XY triangular-lattice fragment of six spins with a mode that stretches two bonds

With Pauli matrices X, Y, Z, and no cut-off on the quanta, whose energy is the unit,
H = h + a†a + gV(a + a†), g = 0.3,
h = X₁X₂ + Y₁Y₂ + X₂X₃ + Y₂Y₃ + X₃X₄ + Y₃Y₄ + X₄X₅ + Y₄Y₅ + X₄X₆ + Y₄Y₆ + X₅X₆ + Y₅Y₆,
V = X₂X₃ + Y₂Y₃ + X₅X₆ + Y₅Y₆.
Enclose the lowest energy E.

Bounds are rounded outwards (lower ones down, upper ones up). Gaps come from the printed numbers.

h has the lowest level −6.472. With |A|² = A†A, dropping |a + gV|² leaves h − 0.09V² ≥ −7.439, where
V² = 4 − 2(Z₂Z₃ + Z₅Z₆) + 2(X₂X₃X₅X₆ + X₂X₃Y₅Y₆ + Y₂Y₃X₅X₆ + Y₂Y₃Y₅Y₆).
The bound ignores the commutators
C = [h, V] = 2i(X₁Z₂Y₃ − Y₁Z₂X₃ − X₂Z₃Y₄ + Y₂Z₃X₄ + X₄Y₅Z₆ + X₄Z₅Y₆ − Y₄X₅Z₆ − Y₄Z₅X₆),
D = [V, C] = −4(X₁X₂ + Y₁Y₂ + X₃X₄ + Y₃Y₄ + X₄X₅ + Y₄Y₅ + X₄X₆ + Y₄Y₆),
C†C = 32 − 8(Z₁Z₃ + Z₂Z₄ + Z₄Z₅ + Z₄Z₆ − X₅X₆ − Y₅Y₆) + 8(X₁X₂X₃X₄ + X₁Y₂X₃Y₄ + Y₁X₂Y₃X₄ + Y₁Y₂Y₃Y₄ + X₂Z₃X₅Z₆ + X₂Z₃Z₅X₆ + Y₂Z₃Y₅Z₆ + Y₂Z₃Z₅Y₆) + 8(X₁Z₂Y₃X₄Y₅Z₆ + X₁Z₂Y₃X₄Z₅Y₆ − X₁Z₂Y₃Y₄X₅Z₆ − X₁Z₂Y₃Y₄Z₅X₆ − Y₁Z₂X₃X₄Y₅Z₆ − Y₁Z₂X₃X₄Z₅Y₆ + Y₁Z₂X₃Y₄X₅Z₆ + Y₁Z₂X₃Y₄Z₅X₆).

Eigenstates have ⟨[H, Va]⟩ = ⟨(C − V)a − gV²⟩ = 0. Adding cg times this and its adjoint turns the square into |a + g(1 − c)V − gcC|², and leaves h − g²[(1 + c²)V² − c(1 − c)D + c²C†C]. Its lowest level, a lower bound on E for any c, is at least −7.409 at c = 0.03, −7.394 at 0.05, −7.374 at 0.1, −7.379 at 0.15 and −7.411 at 0.2 (near the best of eleven values tried, 30 ms in all). For c = 0.1 the operator is
h − 0.0909V² + 0.0081D − 0.0009C†C = −0.3924 + 0.9676(X₁X₂ + Y₁Y₂ + X₃X₄ + Y₃Y₄ + X₄X₅ + Y₄Y₅ + X₄X₆ + Y₄Y₆) + 0.0072(Z₁Z₃ + Z₂Z₄ + Z₄Z₅ + Z₄Z₆) + X₂X₃ + Y₂Y₃ + 0.1818(Z₂Z₃ + Z₅Z₆) + 0.9928(X₅X₆ + Y₅Y₆) − 0.0072(X₁X₂X₃X₄ + X₁Y₂X₃Y₄ + Y₁X₂Y₃X₄ + Y₁Y₂Y₃Y₄ + X₂Z₃X₅Z₆ + X₂Z₃Z₅X₆ + Y₂Z₃Y₅Z₆ + Y₂Z₃Z₅Y₆) − 0.1818(X₂X₃X₅X₆ + X₂X₃Y₅Y₆ + Y₂Y₃X₅X₆ + Y₂Y₃Y₅Y₆) − 0.0072(X₁Z₂Y₃X₄Y₅Z₆ + X₁Z₂Y₃X₄Z₅Y₆ − X₁Z₂Y₃Y₄X₅Z₆ − X₁Z₂Y₃Y₄Z₅X₆ − Y₁Z₂X₃X₄Y₅Z₆ − Y₁Z₂X₃X₄Z₅Y₆ + Y₁Z₂X₃Y₄X₅Z₆ + Y₁Z₂X₃Y₄Z₅X₆).

The adiabatic bound works with the coordinate q = (a + a†)/2 instead. The zero-point energy of an oscillator of frequency κ gives a†a ≥ (1 − κ²)q² − (1 − κ)/2, and what is left can be minimized at each q. The lowest level of h + 0.6qV is concave in q, so it lies above its chords, and its slope is at most 2.4 in size. At q = −1.4, −1.2, …, 1.4 it is at least −5.809, −5.695, −5.607, −5.546, −5.51, −5.8, −6.131, −6.473, −6.825, −7.187, −7.558, −7.937, −8.323, −8.716, −9.116. With κ = 0.25 the worst piece is −6.358 − 1.965q + 0.9375q² − 0.375, at q ≈ 1.048, so E ≥ −7.763. A finer and wider grid gives −7.762 at κ = 0.25, and a coherent state at q = 0.95 gives E ≤ −7.322.

Ritz gives −7.002 with 1 quantum, −7.214 with 2, −7.330 with 4 and −7.341922 with 8. From below, E ≥ x if every 64×64 pivot Fₙ = h + n − x − (n + 1)g²VFₙ₊₁⁻¹V is positive, where a completed square shows Fₙ ≥ n/2 for large n. With that and Ritz at 20 quanta, E is in [−7.3419348, −7.3419347] (0.1 s). Relative to the shift from h's level (≈ 0.870) the gaps are 11% (square), 3.7% (commutator) and 48% (adiabatic).

uncertified means | h | V² | D | C†C
lowest level at c = 0 | −6.41 | 11.45 | 12.91 | 31.22
at c = 0.1 | −6.39 | 11.60 | 12.73 | 31.42
Ritz state, with ⟨a†a⟩ ≈ 0.94 | −6.37 | 11.67 | 12.57 | 31.98

As g varies, with the lower bounds on the left:
g | square | commutator (c) | adiabatic (κ) | E | coherent state
0.075 | −6.529 | −6.524 (0.15) | −6.706 (0.8) | [−6.522, −6.521] | −6.519
0.15 | −6.702 | −6.683 (0.1) | −6.980 (0.55) | [−6.673, −6.672] | −6.666
0.225 | −7.000 | −6.960 (0.1) | −7.321 (0.35) | [−6.940, −6.939] | −6.927
0.3 | −7.439 | −7.374 (0.1) | −7.762 (0.25) | [−7.342, −7.341] | −7.322
0.45 | −8.811 | −8.704 (0.1) | −9.106 (0.1) | [−8.654, −8.653] | −8.629
0.6 | −10.942 | −10.835 (0.1) | −11.238 (0.05) | [−10.768, −10.767] | −10.747